Self-gravitating matter in 2D: 12 fermions (7 up, 5 down)

In the 2D continuum, with ħ = G = m = 1, 12 fermions (7 up, 5 down) have H = Σ pᵢ²/2 − Σ 1/rᵢⱼ, with 66 pairs. Bound the lowest energy E at zero total momentum.

Final and intermediate bounds are rounded outwards (lower ones down, upper ones up). Gaps come from the printed bounds.

1. Pairs. Since Σ pᵢ² = Σ (pᵢ − pⱼ)²/12, H is 1/6 of a sum over pairs of −∇² − 6/r, whose lowest even and odd levels are −36 and −4. Ignoring the Pauli principle, E ≥ −11·36 = −396.
The swaps of internal states sum to at least the total content (column − row) of the Young diagram with rows 7, 5, which is 21 + 5 = 26. So on average at least 46 pairs are odd in space, and E ≥ −(1/6)(20·36 + 46·4) = −452/3 ≥ −150.67.

2. Each particle as a nucleus. Following Lévy-Leblond, H = Σᵢ Σⱼ (pⱼ²/22 − 1/(2rᵢⱼ)) over j ≠ i. For each i the other 11 are independent fermions with levels −11/(8n²), where n = 1/2, 3/2, 5/2, … has 1, 3, 5, … orbitals.
For twelve choices of i they fill the shells as 2, 6, 3, and Σ 1/n² = 2/(1/4) + 6/(9/4) + 3/(25/4) = 836/75.
So E ≥ −(11/8)·(12·(836/75)) = −183.92.

3. A determinant. Fill the unit oscillator's orbitals, labelled by right and left circular quanta: (0,0) (1,0) (0,1) (2,0) (1,1) (0,2) (2,1) for spin up; (0,0) (1,0) (0,1) (2,0) (1,1) for spin down. The pair distribution follows from the form factors ⟨a|e^(ik·r)|b⟩, quoted without e^(−x/2), where x = k²/2. Each mode contributes the Laguerre polynomial Lₙ(y) on the diagonal, and the squared modulus (m!/n!)y^(n−m)[Lₘ^(n−m)(y)]² between m < n quanta, with y = x/2.
The diagonal form factors sum to 12 − 17x/2 + 3x²/2 − x³/16, whose square is 144 − 204x + 433x²/4 − 27x³ + 53x⁴/16 − 3x⁵/16 + x⁶/256.
Exchange removes the sum of all squared moduli, 7 + 15x²/4 − x³/2 + 13x⁴/64 − x⁵/64 + x⁶/256 (spin up) and 5 + 5x²/2 − x³/2 + 9x⁴/64 (spin down).
Halving the rest, Σ⟨e^(ik·rᵢⱼ)⟩ = (66 − 102x + 51x² − 13x³ + 95x⁴/64 − 11x⁵/128)e^(−x). By Fourier transformation, xʲe^(−x) adds to ⟨rˢ⟩ the Gaussian's value times (−s/2)(1 − s/2)…(j − 1 − s/2).
In Σ⟨1/rᵢⱼ⟩ the powers of x count as 1, 1/2, 3/4, 15/8, … times √(π/2), which gives (66 − 51 + 153/4 − 195/8 + 9975/1024 − 10395/4096)·√(π/2) ≥ 45.217.
No particle can lose a quantum, so the centre of mass is in its ground state, and the relative motion has the oscillator energy 17 + 11 = 28, half of it kinetic.
The best dilation gives E ≤ −45.217²/56 ≤ −36.51. Jensen's inequality with Σ⟨rᵢⱼ²⟩ = 336 would have given only −66³/(336·56) ≤ −15.27.

Result: −150.67 ≤ E ≤ −36.51. Relative to the trial state's total binding, 36.51, the gaps are 985% (pairs), 313% (even and odd pairs) and 404% (Lévy-Leblond). As bosons in one Gaussian, the 12 would reach −(66·√(π/2))²/22 ≤ −311.01, so the Pauli principle costs at least 160.34.

Second case. With ħ = G = m = 1, 12 fermions (6 up, 6 down) have H = Σ pᵢ²/2 − Σ 1/rᵢⱼ, with 66 pairs.

1. Pairs. Since Σ pᵢ² = Σ (pᵢ − pⱼ)²/12, H is 1/6 of a sum over pairs of −∇² − 6/r, whose lowest even and odd levels are −36 and −4. Ignoring the Pauli principle, E ≥ −11·36 = −396.
The swaps of internal states sum to at least the total content (column − row) of the Young diagram with rows 6, 6, which is 15 + 9 = 24. So on average at least 45 pairs are odd in space, and E ≥ −(1/6)(21·36 + 45·4) = −156.

2. Each particle as a nucleus. As in the last case.

3. A determinant. Fill the unit oscillator's orbitals, labelled by right and left circular quanta: (0,0) (1,0) (0,1) (2,0) (1,1) (0,2) for both spins.
The diagonal form factors sum to 12 − 8x + x², whose square is 144 − 192x + 88x² − 16x³ + x⁴.
Exchange removes the sum of all squared moduli, 6 + 4x² − x³ + x⁴/4 (each spin).
Halving the rest, Σ⟨e^(ik·rᵢⱼ)⟩ = (66 − 96x + 40x² − 7x³ + x⁴/4)e^(−x).
In Σ⟨1/rᵢⱼ⟩ the powers of x count as 1, 1/2, 3/4, 15/8, … times √(π/2), which gives (66 − 48 + 30 − 105/8 + 105/64)·√(π/2) ≥ 45.765.
No particle can lose a quantum, so the centre of mass is in its ground state, and the relative motion has the oscillator energy 16 + 11 = 27, half of it kinetic.
The best dilation gives E ≤ −45.765²/54 ≤ −38.78. Jensen's inequality with Σ⟨rᵢⱼ²⟩ = 324 would have given only −66³/(324·54) ≤ −16.43.

Result: −156 ≤ E ≤ −38.78. Relative to the trial state's total binding, 38.78, the gaps are 921% (pairs), 302% (even and odd pairs) and 374% (Lévy-Leblond). As bosons in one Gaussian, the 12 would reach −(66·√(π/2))²/22 ≤ −311.01, so the Pauli principle costs at least 155.01.

Third case. With ħ = G = m = 1, 12 fermions with 4, 4 and 4 in three internal states have H = Σ pᵢ²/2 − Σ 1/rᵢⱼ, with 66 pairs.

1. Pairs. Since Σ pᵢ² = Σ (pᵢ − pⱼ)²/12, H is 1/6 of a sum over pairs of −∇² − 6/r, whose lowest even and odd levels are −36 and −4. Ignoring the Pauli principle, E ≥ −11·36 = −396.
The swaps of internal states sum to at least the total content (column − row) of the Young diagram with rows 4, 4, 4, which is 6 + 2 − 2 = 6. So on average at least 36 pairs are odd in space, and E ≥ −(1/6)(30·36 + 36·4) = −204.

2. Each particle as a nucleus. Following Lévy-Leblond, H = Σᵢ Σⱼ (pⱼ²/22 − 1/(2rᵢⱼ)) over j ≠ i. For each i the other 11 are independent fermions with levels −11/(8n²), where n = 1/2, 3/2, 5/2, … has 1, 3, 5, … orbitals.
For twelve choices of i they fill the shells as 3, 8, and Σ 1/n² = 3/(1/4) + 8/(9/4) = 140/9.
So E ≥ −(11/8)·(12·(140/9)) = −770/3 ≥ −256.67.

3. A determinant. Fill the unit oscillator's orbitals, labelled by right and left circular quanta: (0,0) (1,0) (0,1) (1,1) for three internal states. The squared form factors between different orbitals are x/2 for (0,0)(1,0), (0,0)(0,1); x²/4 for (0,0)(1,1), (1,0)(0,1); x/2 − x²/2 + x³/8 for (1,0)(1,1), (0,1)(1,1).
The diagonal form factors sum to 12 − 6x + 3x²/4, whose square is 144 − 144x + 54x² − 9x³ + 9x⁴/16.
Exchange removes the sum of all squared moduli, 4 + x² + x⁴/16 (each of three internal states).
Halving the rest, Σ⟨e^(ik·rᵢⱼ)⟩ = (66 − 72x + 51x²/2 − 9x³/2 + 3x⁴/16)e^(−x).
In Σ⟨1/rᵢⱼ⟩ the powers of x count as 1, 1/2, 3/4, 15/8, … times √(π/2), which gives (66 − 36 + 153/8 − 135/16 + 315/256)·√(π/2) ≥ 52.536.
No particle can lose a quantum, so the centre of mass is in its ground state, and the relative motion has the oscillator energy 12 + 11 = 23, half of it kinetic.
The best dilation gives E ≤ −52.536²/46 ≤ −60.00. Jensen's inequality with Σ⟨rᵢⱼ²⟩ = 276 would have given only −66³/(276·46) ≤ −22.64.

Result: −204 ≤ E ≤ −60.00. Relative to the trial state's total binding, 60.00, the gaps are 560% (pairs), 240% (even and odd pairs) and 328% (Lévy-Leblond). As bosons in one Gaussian, the 12 would reach −(66·√(π/2))²/22 ≤ −311.01, so the Pauli principle costs at least 107.01.